Ternary alloy on the pyrochlore lattice: how to share the energy among clusters

The infinite pyrochlore lattice has sites (0,0,0), (1,1,0), (1,0,1), (0,1,1), repeated with periods (2,2,0), (2,0,2) and (0,2,2), with metric R² = x² + y² + z². Each site holds an atom X, Y or Z. An X or Y has the energy −μ, and a pair of them has V, labelled by its symmetry class and species. Z has no energy.

class | R² | example | pairs per site
1 | 2 | (0,0,0) to (1,1,0) | 3
2 | 6 | (0,0,0) to (2,−1,1) | 6

Bound the ground-state energy per site, E₀, for (V₁_XX, V₁_YY, V₁_XY, V₂_XX, V₂_YY, V₂_XY, μ_X, μ_Y) = (4, 2, 1, 1, 1, −1, 2, 7), (5, −1, 2, 1, 2, −1, 10, 8) and (8, 1, 2, 2, 1, −2, 2, 4).

Lower bounds given as decimals are rounded down. Gaps come from the printed bounds.

With θ and P the fractions of sites and of ordered pairs that hold those species, the energy per site is E = 3V₁_XX P₁_XX + 3V₁_YY P₁_YY + 6V₁_XY P₁_XY + 6V₂_XX P₂_XX + 6V₂_YY P₂_YY + 12V₂_XY P₂_XY − μ_X θ_X − μ_Y θ_Y. If a cluster's energy ε averages to E over its symmetry images, then E₀ ≥ min ε. Equal shares divide each coefficient by the number of such terms in the cluster. Optimized shares, from a linear program, move weight between terms that are congruent under the lattice's symmetries. Consistent marginals also allow differences of congruent products that are not in H, which average to zero too. Every bound is checked exactly on all states. The clusters need not be nested, and a site's letter also stands for its value.

sites | cluster | terms in θ_X, θ_Y, P₁_XX, P₁_YY, P₁_XY, P₂_XX, P₂_YY, P₂_XY | states up to symmetry
4 | a (−1,−1,0), b (2,2,0), c (1,0,1), d (0,1,1) | 4, 4, 1, 1, 2, 4, 4, 8 | 36
6 | a (2,1,−1), b (1,2,−1), c (0,0,0), d (2,2,0), e (1,0,1), f (0,1,1) | 6, 6, 6, 6, 12, 6, 6, 12 | 92
7 | a (2,1,−1), b (1,2,−1), c (0,0,0), d (1,1,0), e (2,2,0), f (1,0,1), g (0,1,1) | 7, 7, 12, 12, 24, 6, 6, 12 | 276
8 | a (−1,−1,0), b (0,0,0), c (1,1,0), d (2,2,0), e (2,−1,1), f (1,0,1), g (0,1,1), k (−1,2,1) | 8, 8, 10, 10, 20, 8, 8, 16 | 1035

The 4-site cluster can be checked by hand. The table below lists its states up to symmetry, with their sums of the terms in θ_X, θ_Y, P₁_XX, P₁_YY, P₁_XY, P₂_XX, P₂_YY, P₂_XY, and their energies.
For (4, 2, 1, 1, 1, −1, 2, 7), equal shares for (θ_X, θ_Y, P₁_XX, P₁_YY, P₁_XY, P₂_XX, P₂_YY, P₂_XY) are (−1/2, −7/4, 12, 6, 3, 3/2, 3/2, −3/2), which gives ε₁ ≥ −7. Adding −(13/10)(cˣ + dˣ) + (13/10)(aˣ + bˣ) − (53/20)(cʸ + dʸ) + (53/20)(aʸ + bʸ) + (7/10)(aˣcʸ + aˣdʸ + bˣcʸ + bˣdʸ) − (7/10)(aʸcˣ + aʸdˣ + bʸcˣ + bʸdˣ) (aˣ is 1 if a holds X, and otherwise 0), which averages to 0, gives ε₁′ ≥ −22/5.
For (5, −1, 2, 1, 2, −1, 10, 8), equal shares are (−5/2, −2, 15, −3, 6, 3/2, 3, −3/2), which gives ε₂ ≥ −18. Adding −2(cʸ + dʸ) + 2(aʸ + bʸ) + (11/4)(aˣcʸ + aˣdʸ + bˣcʸ + bˣdʸ) − (11/4)(aʸcˣ + aʸdˣ + bʸcˣ + bʸdˣ), which averages to 0, gives ε₂′ ≥ −11.
For (8, 1, 2, 2, 1, −2, 2, 4), equal shares are (−1/2, −1, 24, 3, 6, 3, 3/2, −3), which gives ε₃ ≥ −12. Adding −4(cʸ + dʸ) + 4(aʸ + bʸ) + (13/4)(aˣcʸ + aˣdʸ + bˣcʸ + bˣdʸ) − (13/4)(aʸcˣ + aʸdˣ + bʸcˣ + bʸdˣ), which averages to 0, gives ε₃′ ≥ −7.

abcd | sums of its terms | 4ε₁ | 10ε₁′ | 2ε₂ | 4ε₂′ | 2ε₃ | 4ε₃′
ZZZZ | 0, 0, 0, 0, 0, 0, 0, 0 | 0 | 0 | 0 | 0 | 0 | 0
ZZZX | 1, 0, 0, 0, 0, 0, 0, 0 | −2 | −18 | −5 | −10 | −1 | −2
ZZZY | 0, 1, 0, 0, 0, 0, 0, 0 | −7 | −44 | −4 | −16 | −2 | −20
ZZXX | 2, 0, 1, 0, 0, 0, 0, 0 | 44 | 84 | 20 | 40 | 46 | 92
ZZXY | 1, 1, 0, 0, 1, 0, 0, 0 | 3 | −32 | 3 | −2 | 9 | 2
ZZYY | 0, 2, 0, 1, 0, 0, 0, 0 | 10 | −28 | −14 | −44 | 2 | −28
ZXZZ | 1, 0, 0, 0, 0, 0, 0, 0 | −2 | 8 | −5 | −10 | −1 | −2
ZXZX | 2, 0, 0, 0, 0, 1, 0, 0 | 2 | 5 | −7 | −14 | 4 | 8
ZXZY | 1, 1, 0, 0, 0, 0, 0, 1 | −15 | −44 | −12 | −21 | −9 | −21
ZXXX | 3, 0, 1, 0, 0, 2, 0, 0 | 54 | 122 | 21 | 42 | 57 | 114
ZXXY | 2, 1, 0, 0, 1, 1, 0, 1 | 1 | −17 | −2 | −1 | 8 | 13
ZXYY | 1, 2, 0, 1, 0, 0, 0, 2 | −4 | −36 | −25 | −44 | −11 | −28
ZYZZ | 0, 1, 0, 0, 0, 0, 0, 0 | −7 | 9 | −4 | 0 | −2 | 12
ZYZX | 1, 1, 0, 0, 0, 0, 0, 1 | −15 | −31 | −12 | −27 | −9 | −15
ZYZY | 0, 2, 0, 0, 0, 0, 1, 0 | −8 | −20 | −2 | −4 | −1 | −2
ZYXX | 2, 1, 1, 0, 0, 0, 0, 2 | 25 | 49 | 10 | 6 | 32 | 54
ZYXY | 1, 2, 0, 0, 1, 0, 1, 1 | −4 | −30 | 2 | −7 | 4 | −5
ZYYY | 0, 3, 0, 1, 0, 0, 2, 0 | 15 | 11 | −6 | −20 | 6 | −4
XXZZ | 2, 0, 0, 0, 0, 0, 0, 0 | −4 | 16 | −10 | −20 | −2 | −4
XXZX | 3, 0, 0, 0, 0, 2, 0, 0 | 6 | 28 | −9 | −18 | 9 | 18
XXZY | 2, 1, 0, 0, 0, 0, 0, 2 | −23 | −44 | −20 | −26 | −16 | −22
XXXX | 4, 0, 1, 0, 0, 4, 0, 0 | 64 | 160 | 22 | 44 | 68 | 136
XXXY | 3, 1, 0, 0, 1, 2, 0, 2 | −1 | −2 | −7 | 0 | 7 | 24
XXYY | 2, 2, 0, 1, 0, 0, 0, 4 | −18 | −44 | −36 | −44 | −24 | −28
XYZZ | 1, 1, 0, 0, 0, 0, 0, 0 | −9 | 17 | −9 | −10 | −3 | 10
XYZX | 2, 1, 0, 0, 0, 1, 0, 1 | −11 | −8 | −14 | −31 | −4 | −5
XYZY | 1, 2, 0, 0, 0, 0, 1, 1 | −16 | −20 | −10 | −9 | −8 | −3
XYXX | 3, 1, 1, 0, 0, 2, 0, 2 | 35 | 87 | 11 | 8 | 43 | 76
XYXY | 2, 2, 0, 0, 1, 1, 1, 2 | −6 | −15 | −3 | −6 | 3 | 6
XYYY | 1, 3, 0, 1, 0, 0, 2, 2 | 1 | 3 | −17 | −20 | −7 | −4
YYZZ | 0, 2, 0, 0, 0, 0, 0, 0 | −14 | 18 | −8 | 0 | −4 | 24
YYZX | 1, 2, 0, 0, 0, 0, 0, 2 | −28 | −44 | −19 | −44 | −17 | −28
YYZY | 0, 3, 0, 0, 0, 0, 2, 0 | −9 | 4 | 0 | 8 | 0 | 16
YYXX | 2, 2, 1, 0, 0, 0, 0, 4 | 6 | 14 | 0 | −28 | 18 | 16
YYXY | 1, 3, 0, 0, 1, 0, 2, 2 | −11 | −28 | 1 | −12 | −1 | −12
YYYY | 0, 4, 0, 1, 0, 0, 4, 0 | 20 | 50 | 2 | 4 | 10 | 20

For (4, 2, 1, 1, 1, −1, 2, 7), take species X at (0,0,0); species Z at (0,1,1); otherwise species Y, with periods (2,2,0), (2,0,2), (0,2,2) (4-site cell). Its moments (θ_X, θ_Y, P₁_XX, P₁_YY, P₁_XY, P₂_XX, P₂_YY, P₂_XY) are (1/4, 1/2, 0, 1/6, 1/6, 0, 1/6, 1/6), so E₀ ≤ −3. The table gives a lowest state of each cluster under equal shares, and its lower bounds. Gaps, in brackets, are relative to the ordering energy (a uniformly random configuration’s energy minus this one’s), −1/3 + 3 = 8/3. An entry “same” repeats the bound to its left.

sites | lowest state | equal | optimized | marginals
4 | YYZX | −7 (150%) | −22/5 (53%) | same
6 | ZXYYXZ | −4 (38%) | same | same
7 | XXYZXYY | −75/14 (88%) | −207/58 (21%) | −39/11 (20%)
8 | XYYXXYYX | −57/10 (101%) | −106/29 (25%) | −3.571 (21%)

So −39/11 ≤ E₀ ≤ −3. On 4 sites equal shares pick YYZX, which, averaged over the cluster's symmetries, gives ⟨aʸ⟩ = 1 but ⟨cʸ⟩ = 0, although these are congruent.

For (5, −1, 2, 1, 2, −1, 10, 8), take species Y where 3y + z ≡ 0, 3 mod 6; species X for 1, 5; otherwise species Z (12-site cell). Its moments are (1/3, 1/3, 1/18, 1/9, 1/9, 1/18, 0, 1/6), so E₀ ≤ −35/6. Gaps, in brackets, are relative to the ordering energy, −8/3 + 35/6 = 19/6.

sites | lowest state | equal | optimized | marginals
4 | XXYY | −18 (384%) | −11 (163%) | same
6 | ZXYXYY | −31/3 (142%) | same | same
7 | XXYYXYY | −311/28 (167%) | −99/14 (39%) | −7 (37%)
8 | XYYXXYYX | −72/5 (271%) | −136/19 (42%) | −135/19 (40%)

So −7 ≤ E₀ ≤ −35/6. On 4 sites equal shares pick XXYY, which gives ⟨aʸcˣ⟩ = 0 but ⟨aˣcʸ⟩ = 1. On 7 sites optimized shares still allow ZXYXXYY (3/14), ZXYXYXZ (3/28), ZXYYYZY (3/14), XXYZXYY (1/7) and XYYYYYX (9/28), which give ⟨aʸbʸeʸ⟩ = 5/28 but ⟨aʸbʸdʸ⟩ = 1/7.

For (8, 1, 2, 2, 1, −2, 2, 4), take species X at (0,0,0), (1,1,0), (3,3,0), (0,4,0), (1,−2,3), (3,0,3), (2,1,3), (0,3,3); species Z at (1,3,−2), (1,−2,−1), (0,3,−1), (2,2,0), (1,5,0), (1,0,1), (0,1,1), (2,0,2), (3,1,2), (0,−1,3), (1,2,3), (0,4,4); otherwise species Y, with periods (4,0,0), (2,6,0), (2,0,6) (36-site cell). Its moments are (2/9, 4/9, 1/27, 2/9, 2/27, 0, 4/27, 5/27), so E₀ ≤ −10/3. Gaps, in brackets, are relative to the ordering energy, 5/3 + 10/3 = 5.

sites | lowest state | equal | optimized | marginals
4 | XXYY | −12 (173%) | −7 (73%) | same
6 | ZZZXYY | −31/6 (37%) | same | same
7 | XXYZXYY | −219/28 (90%) | −102/23 (22%) | −30/7 (19%)
8 | XYYXXYYX | −54/5 (149%) | −129/28 (25%) | −797/179 (22%)

So −30/7 ≤ E₀ ≤ −10/3. On 7 sites optimized shares still allow ZZZXXYY (6/23), ZZZYXYY (6/23), ZXYZYXZ (6/23), XXYZXYY (2/23) and XYYYYYX (3/23), which give ⟨aˣbˣeˣ⟩ = 1/23 but ⟨aˣbˣdˣ⟩ = 0.

The linear programs for the two largest clusters took 0.1 s on 7 sites and 0.4 s on 8 sites.